A bulk donor with Weyl spin–orbit coupling, in a Zeeman field

In effective atomic units, H = ½p² + 0.2σ·p − σ_z − 1/r, with Pauli matrices σ. Enclose E, the lowest level with J_z = L_z + σ_z/2 = 1/2, in the 3D continuum.

Bounds are rounded outwards (lower ones down, upper ones up), and each ε up to which W ≥ 0 is proved is rounded down. Gaps and percentages come from the printed numbers.

Without the attraction, H₀ has the lowest band ½p² − √((0.2p_x)² + (0.2p_y)² + (0.2p_z − 1)²). At its minimum the spin lies along the field, and the energy is E₀ = −0.2²/2 − 1 = −1.02.

Absorbing the coupling into a matrix gauge field costs at most (0.04 + 0.04 + 0.04)/2, so the diamagnetic inequality gives E ≥ −0.5 − 0.06 − 1 = −1.56. Giving 0.415p² to the attraction puts its lowest level in this sector, n = 1, at −0.5/0.83. Then the band of H₀ − 0.415p² starts at −0.2²/0.34 − 1 = −19/17. Together, E ≥ −1.7201. From above, the trial function e^(−λr) with nℓ, m, spin = 1s, 0, ↑ has ⟨H⟩ = 0.5λ² − λ − 1, and λ = 1 gives E ≤ −1.5.

To prove E ≥ ε, show that H − ε has no negative eigenvalue. For a share t of the kinetic energy, write H − ε = [t(p² + λ²)/2 − 1/r] + W. The bracket is diagonal in the Sturmians, which are Coulomb functions with the common exponent λ and ⟨1/r⟩ = 1, here times i^ℓ. Its entries are tλn − 1, with n = radial nodes + ℓ + 1, so only the first few are negative. If W ≥ 0, then W ≥ WP(PWP)⁻¹PW for any projector P (Aronszajn), and with P on a few Sturmians that leaves a finite matrix. For one function φ, with w = ⟨s, Wφ⟩ on each Sturmian s, the determinant changes sign, so that one negative eigenvalue is lifted, if ⟨φ, Wφ⟩ + Σw²/(tλn − 1) < 0. Sturmians left out of a table have w = 0.

Take t = 0.77, λ = 1.1 and ε = −1.564. Then the band of H₀ − 0.385p² starts at −0.2²/0.46 − 1 = −25/23. That is at least ε + tλ²/2 = −1.09815, so W ≥ 0. For the single Sturmian φ with nℓ, m, spin = 1s, 0, ↑,
  Wφ = [0.253/r + 0.959 + 0.2σ·p − σ_z]φ.
The table has each operator's element between s and φ at λ = 1. By scaling, w is their sum with the weights 0.959/1.1 ≈ 0.87182, 0.2 and −1/1.1 ≈ −0.90909, plus 0.253 for s = φ.
s (nℓ, m, spin) | overlap | σ·p | σ_z | w | tλn − 1 | w²/(tλn − 1)
1s, 0, ↑ | 1 | 0 | 1 | 0.2157 | −0.153 | −0.3041
2s, 0, ↑ | −√2/2 | 0 | −√2/2 | 0.02635 | 0.694 | 0.0010
2p, 1, ↓ | 0 | −1 | 0 | −0.2000 | 0.694 | 0.05764
2p, 0, ↑ | 0 | √2/2 | 0 | 0.1414 | 0.694 | 0.02881
The last column and ⟨φ, Wφ⟩ = 0.2157 add up to −9.5e-4 < 0. That lifts the bracket's only negative entry, so E ≥ −1.564.

A mixture φ = Σ c·s does better, at t = 0.57, λ = 1.3 and ε = −1.532. Then the band of H₀ − 0.285p² starts at −0.2²/0.86 − 1 = −45/43. That covers ε + tλ²/2 = −1.05035. With ⟨X⟩ for ⟨s, Xφ⟩ at λ = 1.3,
  w = ⟨s, Wφ⟩ = 0.559·n·c + 0.687⟨1⟩ + 0.2⟨σ·p⟩ − ⟨σ_z⟩.
s (nℓ, m, spin) | c | ⟨1⟩ | ⟨σ·p⟩ | ⟨σ_z⟩ | w | tλn − 1 | w²/(tλn − 1)
1s, 0, ↑ | 20 | 17.0164 | −2.41421 | 17.0164 | 5.3710 | −0.259 | −111.38
2s, 0, ↑ | −3 | −15.494 | 0 | −15.494 | 1.4956 | 0.482 | 4.6407
2p, 1, ↓ | 1 | 1.53846 | −20.0000 | −1.53846 | −0.28662 | 0.482 | 0.170
2p, 0, ↑ | −2 | −3.0769 | 14.142 | −3.0769 | 1.5555 | 0.482 | 5.0199
3s, 0, ↑ | 0 | 2.8263 | 1.3938 | 2.8263 | −0.60587 | 1.223 | 0.300
3p, 1, ↓ | 0 | −0.76923 | 4.2426 | 0.76923 | −0.44917 | 1.223 | 0.165
3p, 0, ↑ | 0 | 1.5385 | −3.0000 | 1.5385 | −1.0816 | 1.223 | 0.957
3d, 1, ↓ | 0 | 0 | 1.8284 | 0 | 0.36568 | 1.223 | 0.109
3d, 0, ↑ | 0 | 0 | −1.4929 | 0 | −0.29858 | 1.223 | 0.0729
Here Σ cw = 99.54 and the last column sums to −99.95. Their total is negative, so E ≥ −1.532.

Now P takes all Sturmians with n ≤ N. The upper bound is Rayleigh–Ritz's in the same shells, with its own λ, and both are checked in interval arithmetic.
N | functions | λ | t | lower | upper | gap/binding | seconds, given λ
1 | 1 | 1.1 | 0.77 | −1.564 | −1.500 | 0.13 | 0.009
2 | 4 | 1.2 | 0.65 | −1.5305 | −1.5276 | 0.0057 | 0.009
3 | 9 | 1.2 | 0.65 | −1.529014 | −1.528876 | 2.7e-4 | 0.009
5 | 25 | 1.2 | 0.65 | −1.52894295 | −1.52894219 | 1.5e-6 | 0.01
7 | 49 | 1.5 | 0.43 | −1.5289424775 | −1.5289424702 | 1.4e-8 | 0.01
The binding energy obeys 0.5089424702 ≤ E₀ − E ≤ 0.5089424775, and relative gaps use its lower end. The earlier lower bounds fall short of the best upper one by 6.1% (diamagnetic inequality), 38% (shared kinetic energy), 6.9% (one-function projection) and 0.60% (mixture).

Perturbation theory from −1/2 adds −1 at first order, and −0.06 (ℓ = 1) at second order. Its total, −1.5600, is below the best lower bound by 6.1% of the binding energy.

At N = 3 and λ = 1.2, a small t leaves more Sturmians with tλn < 1, and a large t makes W ≥ 0 fail sooner:
t | 1/(tλ) | W ≥ 0 is proved up to ε = | lower
0.07 | 11.9 | −1.0720 | none found
0.2 | 4.17 | −1.1690 | none found
0.4 | 2.08 | −1.3214 | −1.52922
0.65 | 1.28 | −1.5252 | −1.529014
0.82 | 1.02 | −1.7016 | −1.702

The best Ritz function's moments (uncertified), with the first trial's in brackets, are ⟨1/r⟩ ≈ 1.01 (1.00), ⟨r⟩ ≈ 1.48 (1.50), ⟨σ·p⟩ ≈ −0.288 (0) and ⟨σ_z⟩ ≈ 0.994 (1.00). The weights of ℓ = 0, 1 and 2 are 0.9597, 0.0398 and 4.9e-4.

Varying the Zeeman field:
Zeeman field | E₀ | binding at least | at most
0 | −0.02 | 0.53605 | 0.53606
0.5 | −0.52 | 0.51406 | 0.51407
1 | −1.02 | 0.50894 | 0.50895
2 | −2.02 | 0.50523 | 0.50525
4 | −4.02 | 0.50289 | 0.50291

The sector's lowest level of H + gσ_z is concave in g, and its slope is the mean ⟨σ_z⟩. So the chords between lower bounds at ±g and E ≤ −1.5289424702 enclose that mean.
g | lower at g | lower at −g | mean ≥ | ≤
0.3 | −1.2314225726 | −1.8273655167 | 0.9917 | 0.9948
0.03 | −1.4991394791 | −1.5587540427 | 0.99343 | 0.99372
0.003 | −1.5259617825 | −1.5319232581 | 0.993562 | 0.993596